The anatomy of a DQG certificate for quartet CuNH with Cu–N at 3.6 Å, (7e, 6o)

The model geometry, chosen for the quartet, is linear, with these bond lengths in Å: Cu–N 1.79; N–H 1.04. From there Cu–N is set to 3.6 Å, the pieces moving rigidly. H is the Coulomb Hamiltonian of 7 electrons in the 6 natural orbitals of a ⁴A₂ CASSCF/cc-pVDZ solution, with 15 inner orbitals (8 a₁, 1 a₂, 3 b₁, 3 b₂) kept full. This finite model is defined by its integrals in double precision, and its lower bounds say nothing about the continuum.

Orbitals (C2v labels; main atomic weights):
1 (a₁): σ on N; N 2s 84%, N 2p 14%
2 (a₁): σ(N–H); N 2p 55%, H 1s 38%
3 (a₁): Cu 4sσ
4 (b₁), 5 (b₂): N 2pπ
6 (a₁): σ*(N–H); H 1s 56%, N 2p 31%

The determinant Φ with occupations |221110⟩ and unpaired spins up lies at −1693.9221 hartree. E is H's lowest quartet eigenvalue, in millihartree (mEh) from there, and −E will be called the correlation energy. Which spin and symmetry blocks of the D, Q and G conditions carry the lower bound, and which squares hold its slack?

Energy bounds are rounded outwards (lower ones down, upper ones up). The gaps and percentages that follow come from the printed numbers, except the channels' shares in Φ and Ψ, which are rounded to add up to 100%.

⟨H⟩ is linear in the one- and two-electron density matrices (the moments), so its minimum under conditions that every state obeys is a lower bound, here certified in interval arithmetic. The minimizing moments are called the optimum. With annihilators a, occupations n = a†a and their total N, ⟨B†B⟩ ≥ 0 for any linear combination B of monomials aa (D), a†a† (Q) or a†a (G). For aaa (T1) or a†aa (T2), the three-electron terms cancel in ⟨B†B + BB†⟩ ≥ 0. T2′ is ⟨B†B + CC†⟩ ≥ 0, where C is of type a†aa and B adds single annihilators to it. The moments are averaged over the quartet (Φ's and Ψ's below, too), and obey the sum rules ⟨S²⟩ = 15/4 and ⟨X(N − 7)⟩ = 0 for X = 1 or a†a. So the 7 electrons form 6 singlet and 15 triplet pairs, and the 5 holes 5/2 and 15/2. The singlet operators are P(p,q) = (a_p↑a_q↓ + a_q↑a_p↓)/√2, P(p,p) = a_p↑a_p↓ and C(p,q) = (a†_p↑a_q↑ + a†_p↓a_q↓)/√2, and the triplets are represented by R(p,q) = a_p↑a_q↑ and M(p,q) = a†_p↑a_q↓. Each condition thus splits into a singlet and a triplet channel, which are matrices with a row for each operator.

Full CI (28 ⁴A₂ functions) gives a state Ψ with the leading weights |221110⟩ 0.9829, |201112⟩ 0.0106, |211111⟩ 0.0036, |121111⟩ 0.0021, |021112⟩ 0.0004, |111112⟩ 0.0003 and occupations 1.997, 1.975, 1.000, 1.000, 1.000, 0.028. Ψ proves E ≤ −26.3741 and is numerically exact, so a lower bound's gap to that is its own slack. DQG gives E ≥ −32.12 in 0.1 s, a gap of 5.7459 mEh, or 22% of the correlation energy.

The multipliers found write H − L = Σ w B†B, with L the bound and w ≥ 0 in mEh, up to the sum rules and the spin average. So in Φ the squares add up to −L = 32.12 mEh. These are the largest, with the leading terms of each normalized B (all such details are uncertified).
block | terms of B that annihilate Φ | its other terms | w | ⟨B†B⟩ in Φ | product
G triplet A₁ | 0.84 M(2,6) − 0.48 M(1,6) − 0.16 M(2,2) + … | −0.09 M(6,2) + 0.05 M(4,4) + 0.05 M(5,5) + … | 1458 | 0.011 | 16.0
G singlet A₁ | 0.59 C(2,6) − 0.37 C(1,2) + 0.32 C(6,6) + … | −0.33 C(4,4) − 0.33 C(5,5) + 0.30 C(2,2) + 0.09 C(3,3) + 0.07 C(6,2) + … | 467 | 0.0057 | 2.66
Q singlet A₁ | 0.80 P†(1,1) + 0.34 P†(2,2) + 0.28 P†(4,4) + … | 0.07 P†(6,6) | 476 | 0.0050 | 2.38
D singlet A₁ | 0.75 P(2,6) + 0.65 P(6,6) + … | 0.07 P(2,2) + 0.02 P(1,1) + 0.01 P(1,2) + … | 310 | 0.0057 | 1.77
That is 71% of the sum.

In Ψ they add up to the gap, and the bound would be exact if every B annihilated Ψ. These are the largest there.
block | terms of B that annihilate Φ | its other terms | w | ⟨B†B⟩ in Ψ | product
G triplet A₁ | 0.84 M(2,6) − 0.48 M(1,6) − 0.16 M(2,2) + … | −0.09 M(6,2) + 0.05 M(4,4) + 0.05 M(5,5) + … | 1458 | 0.00045 | 0.656
G triplet A₁ | 0.66 M(6,6) + 0.49 M(1,2) + 0.37 M(1,6) + … | −0.04 M(6,2) − 0.02 M(6,1) + … | 356 | 0.0014 | 0.498
G triplet A₁ | 0.62 M(1,6) − 0.62 M(6,6) + 0.40 M(2,6) + … | −0.05 M(6,2) − 0.03 M(6,1) − 0.01 M(4,4) − 0.01 M(5,5) + … | 382 | 0.0013 | 0.497
G singlet B₁ | 0.94 C(4,6) + 0.31 C(1,4) + … | 0.08 C(4,1) − 0.08 C(4,2) + 0.03 C(6,4) | 80.3 | 0.0056 | 0.450
That is 37% of the sum.

Each channel's share of those two sums, over all its squares before rounding, and the bound without it:
channel | rows | in Φ | in Ψ | E ≥ without it | factor on the gap
D singlet | 21 | 6% | 6% | −33.41 | ×1.22
D triplet | 15 | < 1% | < 1% | −32.12 | ×1.00
Q singlet | 21 | 19% | 21% | −72.4 | ×8.01
Q triplet | 15 | 1% | 10% | −32.26 | ×1.02
G singlet | 36 | 18% | 30% | −124.9 | ×17.1
G triplet | 36 | 56% | 33% | −39.35 | ×2.26

Without the G singlet, the optimum violates G, for example on orbitals 2 [σ(N–H)], 3 [Cu 4sσ] and 6 [σ*(N–H)]. Take B₁ = a†₃↑a₂↑ and B₂ = a†₃↑a₆↑.
rounded mean of | Ψ | optimum
B₁†B₁ = n₂↑(1−n₃↑) = n₂↑ − n₂↑n₃↑ | 0.494 | 0.434
B₂†B₂ = (1−n₃↑)n₆↑ = n₆↑ − n₃↑n₆↑ | 0.007 | −0.005
B₁†B₂ = (1 − n₃↑)a†₂↑a₆↑ | 0.005 | 0.183
The last column's −0.005 for B₂ is already impossible, and the cross term makes it worse. For B = B₁ − 2B₂, ⟨B†B⟩ = 0.434 − 4×0.005 − 4×0.183 = −0.318, against 0.502 in Ψ.

Without the Q singlet, the optimum violates Q, for example on orbitals 1 [σ on N] and 4 [N 2pπ]. Take B₁ = a†₁↑a†₁↓ and B₂ = a†₄↑a†₄↓.
rounded mean of | Ψ | optimum
B₁†B₁ = (1−n₁↑)(1−n₁↓) = 1 − n₁↑ − n₁↓ + n₁↑n₁↓ | 0.000 | −0.002
B₂†B₂ = (1−n₄↑)(1−n₄↓) = 1 − n₄↑ − n₄↓ + n₄↑n₄↓ | 0.000 | −0.022
B₁†B₂ = a₁↓a₁↑a†₄↑a†₄↓ = a†₄↑a†₄↓a₁↓a₁↑ | 0.000 | −0.121
The last column's −0.022 for B₂ is already impossible, and the cross term makes it worse. For B = B₁ + B₂, ⟨B†B⟩ = −0.002 − 0.022 − 2×0.121 = −0.266, against 0.000 in Ψ.

Without the G triplet, the optimum violates G, for example on orbital 6 [σ*(N–H)]. For B = a†₆↑a₆↓, B†B = (1−n₆↑)n₆↓ = n₆↓ − n₆↑n₆↓ has the mean 0.003 in Ψ, but −0.004 in that optimum.

Without the D singlet, the optimum violates D, for example on orbitals 4 [N 2pπ] and 6 [σ*(N–H)]. Take B₁ = a₆↓a₆↑ and B₂ = a₄↓a₄↑.
rounded mean of | Ψ | optimum
B₁†B₁ = n₆↑n₆↓ | 0.011 | 0.015
B₂†B₂ = n₄↑n₄↓ | 0.000 | 0.006
B₁†B₂ = a†₆↑a†₆↓a₄↓a₄↑ | 0.000 | −0.028
In the last column the cross term's size exceeds the Cauchy–Schwarz limit √(0.015×0.006) = 0.009. For B = B₁ + B₂, ⟨B†B⟩ = 0.015 + 0.006 − 2×0.028 = −0.035, against 0.011 in Ψ.

Dropping a single symmetry block of G gives these lower bounds, and factors on the gap.
symmetry | rows | singlet | triplet
A₁ | 18 | −120.2 (×16.3) | −39.35 (×2.26)
A₂ | 2 | −32.12 (×1.00) | −32.12 (×1.00)
B₁ | 8 | −32.50 (×1.07) | −32.12 (×1.00)
B₂ | 8 | −32.50 (×1.07) | −32.12 (×1.00)

Adding three-index channels to DQG, one at a time:
added | rows | E ≥ | gap closed | seconds
T1 doublet | 70 | −27.194 | 86% | 0.2
T1 quartet | 20 | −31.73 | 6.8% | 0.2
T2′ doublet | 222 | −26.3996 | 99.6% | 0.8
T2′ quartet | 90 | −29.74 | 41% | 0.3
all four | 402 | −26.3995 | 99.6% | 1.1